Energy bounds for the spin-½ XXZ chain with copper-mean bonds

An infinite chain has spins Sₙ of length ½ (ħ = 1). A bond of type A adds SˣₙSˣₙ₊₁ + SʸₙSʸₙ₊₁ + 2 SᶻₙSᶻₙ₊₁ to H, and one of type B adds −(SˣₙSˣₙ₊₁ + SʸₙSʸₙ₊₁) − 2 SᶻₙSᶻₙ₊₁. The letters are those of the infinite word that A → ABB, B → A generates. Bound the ground-state energy per site, e.

Bounds are rounded outwards (lower ones down, upper ones up). Gaps come from the printed bounds.

The word begins ABBAAABBABBABBAAABBAAABB. The letter counts transform by [[1, 1], [2, 0]], with leading eigenvalue 2, so A and B have frequencies 1/2 and 1/2. Counting longer words in the substituted ones gives theirs likewise. Share each term equally among the windows of three spins that hold it. H is the sum of the windows' operators, so e is at least the mean of their lowest levels.

bonds | frequency | operator | lowest level
AA | 1/4 | 0.5 (Sˣ₁Sˣ₂ + Sʸ₁Sʸ₂) + Sᶻ₁Sᶻ₂ + 0.5 (Sˣ₂Sˣ₃ + Sʸ₂Sʸ₃) + Sᶻ₂Sᶻ₃ | −(1 + √3)/4 ≈ −0.6830
AB | 1/4 | 0.5 (Sˣ₁Sˣ₂ + Sʸ₁Sʸ₂) + Sᶻ₁Sᶻ₂ − 0.5 (Sˣ₂Sˣ₃ + Sʸ₂Sʸ₃) − Sᶻ₂Sᶻ₃ | −√6/4 ≈ −0.6124
BA | 1/4 | −0.5 (Sˣ₁Sˣ₂ + Sʸ₁Sʸ₂) − Sᶻ₁Sᶻ₂ + 0.5 (Sˣ₂Sˣ₃ + Sʸ₂Sʸ₃) + Sᶻ₂Sᶻ₃ | −√6/4 ≈ −0.6124
BB | 1/4 | −0.5 (Sˣ₁Sˣ₂ + Sʸ₁Sʸ₂) − Sᶻ₁Sᶻ₂ − 0.5 (Sˣ₂Sˣ₃ + Sʸ₂Sʸ₃) − Sᶻ₂Sᶻ₃ | −0.5

So e ≥ −0.6020.

On four spins equal shares give −0.5963. Shares may depend on the word, if they still add up along the chain. These optimized and rounded ones do better:

bonds | frequency | operator | lowest level
AAA | 1/8 | 0.5 (Sˣ₁Sˣ₂ + Sʸ₁Sʸ₂) + 2 Sᶻ₂Sᶻ₃ + 0.5 (Sˣ₃Sˣ₄ + Sʸ₃Sʸ₄) | −√2/2 ≈ −0.7071
AAB | 1/8 | 0.5 (Sˣ₁Sˣ₂ + Sʸ₁Sʸ₂) + 0.5 (Sˣ₂Sˣ₃ + Sʸ₂Sʸ₃) + 2 Sᶻ₂Sᶻ₃ − (Sˣ₃Sˣ₄ + Sʸ₃Sʸ₄) − 2 Sᶻ₃Sᶻ₄ | −1.1184
ABB | 1/4 | 0 | 0
BAA | 1/8 | −(Sˣ₁Sˣ₂ + Sʸ₁Sʸ₂) − 2 Sᶻ₁Sᶻ₂ + 0.5 (Sˣ₂Sˣ₃ + Sʸ₂Sʸ₃) + 2 Sᶻ₂Sᶻ₃ + 0.5 (Sˣ₃Sˣ₄ + Sʸ₃Sʸ₄) | −1.1184
BAB | 1/8 | −(Sˣ₁Sˣ₂ + Sʸ₁Sʸ₂) − 2 Sᶻ₁Sᶻ₂ + Sˣ₂Sˣ₃ + Sʸ₂Sʸ₃ + 2 Sᶻ₂Sᶻ₃ − (Sˣ₃Sˣ₄ + Sʸ₃Sʸ₄) − 2 Sᶻ₃Sᶻ₄ | (1 − √57)/4 ≈ −1.6375
BBA | 1/4 | 0 | 0

So e ≥ −0.5727.

From above, cut the chain into blocks in symmetrized ground states, so that cut bonds average to zero. For example, open blocks have ground energies −1.000 for A, −0.500 for B, −2.186 for AAA, −1.804 for AAB, −1.719 for ABB and −1.637 for BAB. Optimized cuts give e ≤ −0.37499 for blocks of up to 2 spins, −0.460 for 4, −0.493 for 6, −0.508 for 8, −0.517 for 10, −0.524 for 12 and −0.530 for 14. With up to six, the main blocks are BAAAB (38% of the spins), AAA (25%) and ABBAB (19%). After 10 substitutions A and B become blocks of 1365 and 683 spins that tile the chain with the frequencies of A and B. On them, matrix-product states of bond dimension 16 have energies of at most −763.32 and −381.66, so the mean energy over the mean length gives e ≤ −0.55907.

In the optimized lower bounds below, each window may pass to the next any operator on their common spins, which can beat the shares printed above. A gap is the distance to −0.55907, as a fraction of |e| ≈ 0.55907.

spins | words | equal shares | gap | optimized | gap | time
3 | 4 | −0.6020 | 7.7% | −0.6020 | 7.7% | 0.1 s
4 | 6 | −0.5963 | 6.7% | −0.571 | 2.1% | 0.4 s
5 | 7 | −0.584 | 4.5% | −0.5606 | 0.27% | 0.7 s
6 | 8 | −0.579 | 3.6% | −0.5603 | 0.22% | 2 s
7 | 10 | −0.576 | 3.0% | −0.55979 | 0.13% | 13 s

Hence −0.55979 ≤ e ≤ −0.55907. The lower bound comes from the optimized windows of seven spins in this table, by a separate certificate that is not printed.